From DQ towards DQG, one inequality at a time: H₂PO⁺, (6e, 5o)

The model geometry is planar C2v, with these bond lengths in Å: P–O 1.46; each P–H 1.42. Angle: H1–P–H2 115°. H is the Coulomb Hamiltonian of 6 electrons in the 5 natural orbitals of a ¹A₁ CASSCF/cc-pVDZ solution, with 9 inner orbitals (5 a₁, 1 b₁, 3 b₂) kept full. This finite model is defined by its integrals in double precision, and its lower bounds say nothing about the continuum.

Orbitals (C2v labels; main atomic weights):
1 (a₁): on O; O 2s 85%, P 3p 10%
2 (a₁): σ(P–O); O 2p 72%, P 3p 17%
3 (b₁): π(P–O); O 2p 64%, P 3p 34%
4 (b₁): π*(P–O); P 3p 59%, O 2p 34%
5 (a₁): σ*(P–O); P 3p 27%, P 3s 22%, O 2p 21%, non-valence 16%

The determinant Φ with occupations |22200⟩ lies at −416.3982 hartree. E is H's lowest singlet eigenvalue, in millihartree (mEh) from there, and −E will be called the correlation energy. Starting from the DQ lower bound, how much does each short violated inequality of type G buy?

Energy bounds are rounded outwards (lower ones down, upper ones up). The gaps and percentages that follow come from the printed numbers.

⟨H⟩ is linear in the one- and two-electron density matrices (the moments), so its minimum under conditions that every state obeys is a lower bound, here certified in interval arithmetic. The minimizing moments are called the optimum. With annihilators a, occupations n = a†a and their total N, ⟨B†B⟩ ≥ 0 for any linear combination B of monomials aa (D), a†a† (Q) or a†a (G). The moments are spin-invariant, and obey the sum rules ⟨X(N − 6)⟩ = ⟨XS_z⟩ = 0 for X = 1 or a†a.

Full CI (28 ¹A₁ functions) gives a state Ψ with the leading weights |22200⟩ 0.946, |22020⟩ 0.030, |21111⟩ 0.016, |20202⟩ 0.0053, |02220⟩ 0.00077, |20022⟩ 0.00074 and occupations 1.998, 1.971, 1.921, 0.081, 0.029. Ψ proves E ≤ −82.47 and is numerically exact, so a lower bound's gap to that is its own slack. DQ gives E ≥ −262.8, a gap of 219% of the correlation energy, and DQG gives E ≥ −85.21 (3.3%, in 0.03 s). Each step below finds a few monomials that expose a violation in the last optimum, imposes the condition on all their combinations (a small block of its matrix), and minimizes again. Progress is given as a share of the way from DQ to DQG. Moments are uncertified, and those of the DQ optimum include the occupations 1.997, 1.836, 1.836, 0.166, 0.165.

Step 1. The optimum violates G on orbitals 2 [σ(P–O)], 3 [π(P–O)], 4 [π*(P–O)] and 5 [σ*(P–O)]. Take B₁ = a†₅↓a₂↓, B₂ = a†₄↑a₃↑ and B₃ = a†₂↑a₅↑.
rounded mean of | Ψ | DQ
B₁†B₁ = n₂↓(1−n₅↓) = n₂↓ − n₂↓n₅↓ | 0.984 | 0.917
B₂†B₂ = n₃↑(1−n₄↑) = n₃↑ − n₃↑n₄↑ | 0.958 | 0.917
B₃†B₃ = (1−n₂↑)n₅↑ = n₅↑ − n₂↑n₅↑ | 0.013 | 0.082
B₁†B₂ = a†₂↓a₅↓a†₄↑a₃↑ = −a†₂↓a†₄↑a₅↓a₃↑ | 0.011 | 0.000
B₁†B₃ = a†₂↓a₅↓a†₂↑a₅↑ = a†₂↑a†₂↓a₅↓a₅↑ | −0.076 | −0.275
B₂†B₃ = a†₃↑a₄↑a†₂↑a₅↑ = −a†₂↑a†₃↑a₅↑a₄↑ | −0.046 | −0.274
For B = B₁ + B₂ + 3B₃, the last column gives ⟨B†B⟩ = 0.917 + 0.917 + 9×0.082 + 2×0.000 − 6×0.275 − 6×0.274 = −0.722, against 1.349 in Ψ. Then E ≥ −226.6, up by 36.2, and 20% of the way.

Step 2. The optimum violates G on orbitals 2 [σ(P–O)], 3 [π(P–O)], 4 [π*(P–O)] and 5 [σ*(P–O)]. Take B₁ = a†₅↑a₃↓ and B₂ = a†₂↑a₄↓.
rounded mean of | Ψ | after step 1
B₁†B₁ = n₃↓(1−n₅↑) = n₃↓ − n₃↓n₅↑ | 0.952 | 0.883
B₂†B₂ = (1−n₂↑)n₄↓ = n₄↓ − n₂↑n₄↓ | 0.006 | 0.056
B₁†B₂ = a†₃↓a₅↑a†₂↑a₄↓ = a†₂↑a†₃↓a₅↑a₄↓ | 0.072 | 0.302
In the last column the cross term's size exceeds the Cauchy–Schwarz limit √(0.883×0.056) = 0.222. For B = B₁ − 3B₂, ⟨B†B⟩ = 0.883 + 9×0.056 − 6×0.302 = −0.425, against 0.574 in Ψ. Then E ≥ −211.2, up by 15.4, and 29% of the way.

Step 3. The optimum violates G on orbitals 2 [σ(P–O)], 3 [π(P–O)], 4 [π*(P–O)] and 5 [σ*(P–O)]. Take B₁ = a†₄↓a₃↓, B₂ = a†₃↑a₄↑ and B₃ = a†₂↑a₅↑.
rounded mean of | Ψ | after step 2
B₁†B₁ = n₃↓(1−n₄↓) = n₃↓ − n₃↓n₄↓ | 0.958 | 0.919
B₂†B₂ = (1−n₃↑)n₄↑ = n₄↑ − n₃↑n₄↑ | 0.038 | 0.076
B₃†B₃ = (1−n₂↑)n₅↑ = n₅↑ − n₂↑n₅↑ | 0.013 | 0.069
B₁†B₂ = a†₃↓a₄↓a†₃↑a₄↑ = a†₃↑a†₃↓a₄↓a₄↑ | −0.171 | −0.256
B₁†B₃ = a†₃↓a₄↓a†₂↑a₅↑ = −a†₂↑a†₃↓a₅↑a₄↓ | −0.072 | −0.234
B₂†B₃ = a†₄↑a₃↑a†₂↑a₅↑ = −a†₂↑a†₄↑a₅↑a₃↑ | 0.018 | −0.024
For B = B₁ + 2B₂ + 2B₃, the last column gives ⟨B†B⟩ = 0.919 + 4×0.076 + 4×0.069 − 4×0.256 − 4×0.234 − 8×0.024 = −0.653, against 0.334 in Ψ. Then E ≥ −177.8, up by 33.4, and 48% of the way.

Step 4. The optimum violates G on orbitals 2 [σ(P–O)], 3 [π(P–O)], 4 [π*(P–O)] and 5 [σ*(P–O)]. Take B₁ = a†₄↑a₂↓ and B₂ = a†₃↑a₅↓.
rounded mean of | Ψ | after step 3
B₁†B₁ = n₂↓(1−n₄↑) = n₂↓ − n₂↓n₄↑ | 0.951 | 0.917
B₂†B₂ = (1−n₃↑)n₅↓ = n₅↓ − n₃↑n₅↓ | 0.006 | 0.023
B₁†B₂ = a†₂↓a₄↑a†₃↑a₅↓ = a†₂↓a†₃↑a₅↓a₄↑ | 0.072 | 0.202
In the last column the cross term's size exceeds the Cauchy–Schwarz limit √(0.917×0.023) = 0.145. For B = B₁ − 4B₂, ⟨B†B⟩ = 0.917 + 16×0.023 − 8×0.202 = −0.331, against 0.471 in Ψ. Then E ≥ −174.6, up by 3.2, and 50% of the way.

Step 5. The optimum violates G on orbitals 2 [σ(P–O)] and 3 [π(P–O)]. Take B₁ = a†₂↑a₃↑ and B₂ = a†₃↓a₂↓.
rounded mean of | Ψ | after step 4
B₁†B₁ = (1−n₂↑)n₃↑ = n₃↑ − n₂↑n₃↑ | 0.012 | 0.011
B₂†B₂ = n₂↓(1−n₃↓) = n₂↓ − n₂↓n₃↓ | 0.037 | 0.004
B₁†B₂ = a†₃↑a₂↑a†₃↓a₂↓ = a†₃↑a†₃↓a₂↓a₂↑ | 0.005 | 0.027
In the last column the cross term's size exceeds the Cauchy–Schwarz limit √(0.011×0.004) = 0.007. For B = B₁ − B₂, ⟨B†B⟩ = 0.011 + 0.004 − 2×0.027 = −0.039, against 0.039 in Ψ. Then E ≥ −174.2, up by 0.4, and 50% of the way.

Step 6. The optimum violates G on orbitals 2 [σ(P–O)], 3 [π(P–O)], 4 [π*(P–O)] and 5 [σ*(P–O)]. Take B₁ = a†₅↑a₂↑, B₂ = a†₅↓a₂↓ and B₃ = a†₃↑a₄↑.
rounded mean of | Ψ | after step 5
B₁†B₁ = n₂↑(1−n₅↑) = n₂↑ − n₂↑n₅↑ | 0.984 | 0.937
B₂†B₂ = n₂↓(1−n₅↓) = n₂↓ − n₂↓n₅↓ | 0.984 | 0.937
B₃†B₃ = (1−n₃↑)n₄↑ = n₄↑ − n₃↑n₄↑ | 0.038 | 0.055
B₁†B₂ = a†₂↑a₅↑a†₅↓a₂↓ = −a†₂↑a†₅↓a₅↑a₂↓ | 0.007 | 0.002
B₁†B₃ = a†₂↑a₅↑a†₃↑a₄↑ = −a†₂↑a†₃↑a₅↑a₄↑ | −0.046 | −0.193
B₂†B₃ = a†₂↓a₅↓a†₃↑a₄↑ = −a†₂↓a†₃↑a₅↓a₄↑ | −0.072 | −0.196
For B = B₁ + B₂ + 4B₃, the last column gives ⟨B†B⟩ = 0.937 + 0.937 + 16×0.055 + 2×0.002 − 8×0.193 − 8×0.196 = −0.354, against 1.646 in Ψ. Then E ≥ −171.7, up by 2.5, and 51% of the way.

Step 7. The optimum violates G on orbitals 2 [σ(P–O)], 3 [π(P–O)], 4 [π*(P–O)] and 5 [σ*(P–O)]. Take B₁ = a†₃↑a₂↑ and B₂ = a†₄↓a₅↓.
rounded mean of | Ψ | after step 6
B₁†B₁ = n₂↑(1−n₃↑) = n₂↑ − n₂↑n₃↑ | 0.037 | 0.017
B₂†B₂ = (1−n₄↓)n₅↓ = n₅↓ − n₄↓n₅↓ | 0.012 | 0.007
B₁†B₂ = a†₂↑a₃↑a†₄↓a₅↓ = a†₂↑a†₄↓a₅↓a₃↑ | −0.006 | −0.026
In the last column the cross term's size exceeds the Cauchy–Schwarz limit √(0.017×0.007) = 0.011. For B = B₁ + B₂, ⟨B†B⟩ = 0.017 + 0.007 − 2×0.026 = −0.028, against 0.037 in Ψ. Then E ≥ −170.4, up by 1.3, and 52% of the way.

Step 8. The optimum violates G on orbitals 1 [on O], 4 [π*(P–O)] and 5 [σ*(P–O)]. Take B₁ = a†₄↑a₅↓ and B₂ = a†₁↑a₄↓.
rounded mean of | Ψ | after step 7
B₁†B₁ = (1−n₄↑)n₅↓ = n₅↓ − n₄↑n₅↓ | 0.008 | 0.010
B₂†B₂ = (1−n₁↑)n₄↓ = n₄↓ − n₁↑n₄↓ | 0.001 | 0.003
B₁†B₂ = a†₅↓a₄↑a†₁↑a₄↓ = −a†₁↑a†₅↓a₄↓a₄↑ | 0.000 | 0.016
In the last column the cross term's size exceeds the Cauchy–Schwarz limit √(0.010×0.003) = 0.005. For B = B₁ − B₂, ⟨B†B⟩ = 0.010 + 0.003 − 2×0.016 = −0.019, against 0.009 in Ψ. Then E ≥ −169.8, up by 0.6, and 52% of the way.

Step 9. The optimum violates G on orbitals 2 [σ(P–O)], 3 [π(P–O)], 4 [π*(P–O)] and 5 [σ*(P–O)]. Take B₁ = a†₅↑a₃↓, B₂ = a†₃↑a₅↓ and B₃ = a†₂↑a₄↓.
rounded mean of | Ψ | after step 8
B₁†B₁ = n₃↓(1−n₅↑) = n₃↓ − n₃↓n₅↑ | 0.952 | 0.923
B₂†B₂ = (1−n₃↑)n₅↓ = n₅↓ − n₃↑n₅↓ | 0.006 | 0.035
B₃†B₃ = (1−n₂↑)n₄↓ = n₄↓ − n₂↑n₄↓ | 0.006 | 0.035
B₁†B₂ = a†₃↓a₅↑a†₃↑a₅↓ = −a†₃↑a†₃↓a₅↓a₅↑ | 0.020 | 0.110
B₁†B₃ = a†₃↓a₅↑a†₂↑a₄↓ = a†₂↑a†₃↓a₅↑a₄↓ | 0.072 | 0.180
B₂†B₃ = a†₅↓a₃↑a†₂↑a₄↓ = −a†₂↑a†₅↓a₄↓a₃↑ | 0.003 | 0.000
For B = B₁ − 2B₂ − 3B₃, the last column gives ⟨B†B⟩ = 0.923 + 4×0.035 + 9×0.035 − 4×0.110 − 6×0.180 + 12×0.000 = −0.142, against 0.554 in Ψ. Then E ≥ −168.2, up by 1.6, and 53% of the way.

Step 10. The optimum violates G on orbitals 2 [σ(P–O)], 3 [π(P–O)], 4 [π*(P–O)] and 5 [σ*(P–O)]. Take B₁ = a†₅↓a₂↓, B₂ = a†₄↓a₃↓ and B₃ = a†₃↑a₄↑.
rounded mean of | Ψ | after step 9
B₁†B₁ = n₂↓(1−n₅↓) = n₂↓ − n₂↓n₅↓ | 0.984 | 0.947
B₂†B₂ = n₃↓(1−n₄↓) = n₃↓ − n₃↓n₄↓ | 0.958 | 0.936
B₃†B₃ = (1−n₃↑)n₄↑ = n₄↑ − n₃↑n₄↑ | 0.038 | 0.061
B₁†B₂ = a†₂↓a₅↓a†₄↓a₃↓ = −a†₂↓a†₄↓a₅↓a₃↓ | 0.018 | 0.018
B₁†B₃ = a†₂↓a₅↓a†₃↑a₄↑ = −a†₂↓a†₃↑a₅↓a₄↑ | −0.072 | −0.179
B₂†B₃ = a†₃↓a₄↓a†₃↑a₄↑ = a†₃↑a†₃↓a₄↓a₄↑ | −0.171 | −0.193
For B = B₁ + B₂ + 5B₃, the last column gives ⟨B†B⟩ = 0.947 + 0.936 + 25×0.061 + 2×0.018 − 10×0.179 − 10×0.193 = −0.276, against 0.498 in Ψ. Then E ≥ −166.5, up by 1.7, and 54% of the way.

Some later steps, taken in the same way:
step | type | the block's lowest eigenvalue | E ≥ | of the way | gap over −E
15 | G | −0.0034 | −155.9 | 60% | 89%
20 | G | −0.00057 | −155.6 | 60% | 89%
29 | G | −0.000007 | −155.5 | 60% | 89%

At step 10, withdrawing the block of step 1, 2, 3, 4, 5, 6, 7, 8, 9 or 10 would cost 30.5, under 0.1, 19.6, 1.3, under 0.1, 1.1, 2.6, 0.6, 1.9 or 1.7 mEh. After step 29 the search finds nothing more to add. After step 29, the whole matrix still has an eigenvalue of −0.16 in G.